Checking a proposed bound for a compass model in a field on a star with three arms

Each site has a spin ½ with Pauli matrices X, Y, Z, and a string is a product of these. A bound on the lowest eigenvalue E₀ is claimed by adding the numbered lines. Is the proof sound, and is the claim true?
  (a) H = −Y₁Y₂ − X₁X₃ − Z₁Z₄ − Y₁ − Y₂ − Y₃ − Y₄
    (1) −Y₂ ≥ −1
    (2) −Y₁ − Y₁Y₂ − X₁X₃ − Z₁Z₄ ≥ −2, as these anticommute
    (3) −Y₃ ≥ −1
    (4) −Y₄ ≥ −1
    Claim: E₀ ≥ −5
  (b) H = −Y₁Y₂ − X₁X₃ − Z₁Z₄ − 2Z₁ − Z₂ − Z₃ − Z₄
    (1) −2Z₁ − Y₁Y₂ − X₁X₃ − Z₁Z₄ ≥ −√7, as these anticommute
    (2) −Z₂ ≥ −1
    (3) −Z₃ ≥ −1
    (4) −Z₄ ≥ −1
    Claim: E₀ ≥ −3 − √7
  (c) H = 4X₁X₂ + 4Z₁Z₃ + 4Y₁Y₄ − Y₁ − Y₂ − Y₃ − Y₄
    (1) 4Y₁Y₄ − Y₁ − Y₄ ≥ −4, as the strings commute, and their product keeps the three terms from all being negative
    (2) 4X₁X₂ − Y₂ + 4Z₁Z₃ ≥ −√33, as these anticommute
    (3) −Y₃ ≥ −1
    Claim: E₀ ≥ −5 − √33

Proved bounds are rounded outwards (lower ones down, upper ones up). Percentages come from the rounded numbers as printed.

(a) Line by line:
(1) (−Y₂)² = 1, so the minimum is −1.
(2) Y₁ and Y₁Y₂ commute, and leave the cross term 2(−Y₁)(−Y₁Y₂) = 2Y₂. The square is 4 + 2Y₂, so the minimum is −√6, not −2.
(3) (−Y₃)² = 1, so the minimum is −1.
(4) (−Y₄)² = 1, so the minimum is −1.
The left sides add up to H. With line (2) corrected, the argument proves only E₀ ≥ −1 − √6 − 1 − 1 = −3 − √6 ≥ −5.4495, against the claimed −5.

For an upper bound, start from the state with Y₁ = Y₂ = Y₃ = Y₄ = 1. With c = cos θ and s = sin θ, U = exp(iθG/2) has U†PU = cP + i·sPG if P anticommutes with G. Apply U in turn for
  G = Z₁X₄, c₁ = 24/25, s₁ = −7/25
  G = X₁Z₃, c₂ = 24/25, s₂ = 7/25
Only products of the fixed strings have nonzero means in the starting state, so ⟨Y₁Y₂⟩ = ⟨Y₁⟩ = c₁c₂ = 576/625, ⟨X₁X₃⟩ = s₂ = 7/25, ⟨Z₁Z₄⟩ = −s₁c₂ = 168/625, ⟨Y₂⟩ = 1, ⟨Y₃⟩ = c₂ = 24/25, ⟨Y₄⟩ = c₁ = 24/25. This gives ⟨H⟩ = −576/625 − 7/25 − 168/625 − 576/625 − 1 − 24/25 − 24/25 = −5.312. That is below the claimed bound, so the claim is false.

Hence −5.4495 ≤ E₀ ≤ −5.312, a gap of 2.6% of the trial energy's depth below the spectrum's mean (at 0). Numerically (uncertified) E₀ ≈ −5.3166, so the lower bound has 97% of the slack.

(b) Line by line:
(1) Z₁ and Z₁Z₄ commute, and leave the cross term 2(−2Z₁)(−Z₁Z₄) = 4Z₄. The square is 7 + 4Z₄, so the minimum is −√11, not −√7.
(2) (−Z₂)² = 1, so the minimum is −1.
(3) (−Z₃)² = 1, so the minimum is −1.
(4) (−Z₄)² = 1, so the minimum is −1.
The left sides add up to H. With line (1) corrected, the argument proves only E₀ ≥ −√11 − 1 − 1 − 1 = −3 − √11 ≥ −6.3167, against the claimed −3 − √7 ≈ −5.6458.

For an upper bound, take these blocks side by side (unnormalized, with Z = 1 on ↑):
  7|↑↑↑⟩ + |↓↑↓⟩ − |↓↓↑⟩ on sites 1, 2 and 3, with ⟨Z₁⟩ = 47/51, ⟨Z₂⟩ = ⟨Z₃⟩ = 49/51, ⟨X₁X₃⟩ = ⟨Y₁Y₂⟩ = 14/51
  |↑⟩ on site 4, with ⟨Z₄⟩ = 1
A term's mean is the product of its parts' means in the blocks. This gives ⟨H⟩ = −14/51 − 14/51 − 47/51 − 2·(47/51) − 49/51 − 49/51 − 1 = −106/17 ≤ −6.2352. That is below the claimed bound, so the claim is false.

Hence −6.3167 ≤ E₀ ≤ −6.2352, a gap of 1.3% of the trial energy's depth below the spectrum's mean (at 0). Numerically E₀ ≈ −6.2426, so the lower bound has 91% of the slack.

(c) Line by line:
(1) (Y₁Y₄)(−Y₁) = −Y₄, so when the first two terms are negative the third is positive. The cheapest term to give up leaves −4.
(2) Y₂ and Z₁Z₃ commute, and leave the cross term 2(−Y₂)(4Z₁Z₃) = −8Z₁Y₂Z₃. The square is 33 − 8Z₁Y₂Z₃, so the minimum is −√41, not −√33.
(3) (−Y₃)² = 1, so the minimum is −1.
The left sides add up to H. With line (2) corrected, the argument proves only E₀ ≥ −4 − √41 − 1 = −5 − √41 ≥ −11.4032, against the claimed −5 − √33 ≈ −10.7446.

For an upper bound, take these blocks side by side:
  i|↑↑↑⟩ − 4|↑↑↓⟩ − 4|↑↓↑⟩ − 7i|↑↓↓⟩ + 7|↓↑↑⟩ + 4i|↓↑↓⟩ + 4i|↓↓↑⟩ − |↓↓↓⟩ on sites 1, 2 and 3, with ⟨Y₁⟩ = −23/41, ⟨Y₂⟩ = ⟨Y₃⟩ = 32/41, ⟨X₁X₂⟩ = ⟨Z₁Z₃⟩ = −24/41
  |↑⟩ + i|↓⟩ on site 4, with ⟨Y₄⟩ = 1
This gives ⟨H⟩ = 4·(−24/41) + 4·(−24/41) + 4·(−23/41) + 23/41 − 32/41 − 32/41 − 1 = −366/41 ≤ −8.9268. That does not contradict the claim.

On any set of mutually anticommuting strings P, Σ⟨P⟩² ≤ 1, because the operator Σ⟨P⟩P has the mean Σ⟨P⟩² and squares to that same number. These inequalities can be added with weights. The weighted sets
  1 × {X₁X₂, Y₂}
  1 × {X₁X₂, Z₁Z₃, Y₁}
  1 × {Z₁Z₃, Y₃}
  1 × {Y₄}
  5 × {X₁X₂, Z₁Z₃, Y₁Y₄}
add up to 7⟨X₁X₂⟩² + 7⟨Z₁Z₃⟩² + 5⟨Y₁Y₄⟩² + ⟨Y₁⟩² + ⟨Y₂⟩² + ⟨Y₃⟩² + ⟨Y₄⟩² ≤ 9. By Cauchy–Schwarz, with each squared coupling divided by its coefficient in that sum,
  ⟨H⟩² ≤ 9·(16/7 + 16/7 + 16/5 + 1 + 1 + 1 + 1) = 3708/35,
so E₀ ≥ −10.2929. The claim is true, though its proof was not sound.

Hence −10.2929 ≤ E₀ ≤ −8.9268, a gap of 15% of the trial energy's depth below the spectrum's mean (at 0). Numerically E₀ ≈ −8.9282, so the lower bound has over 99% of the slack.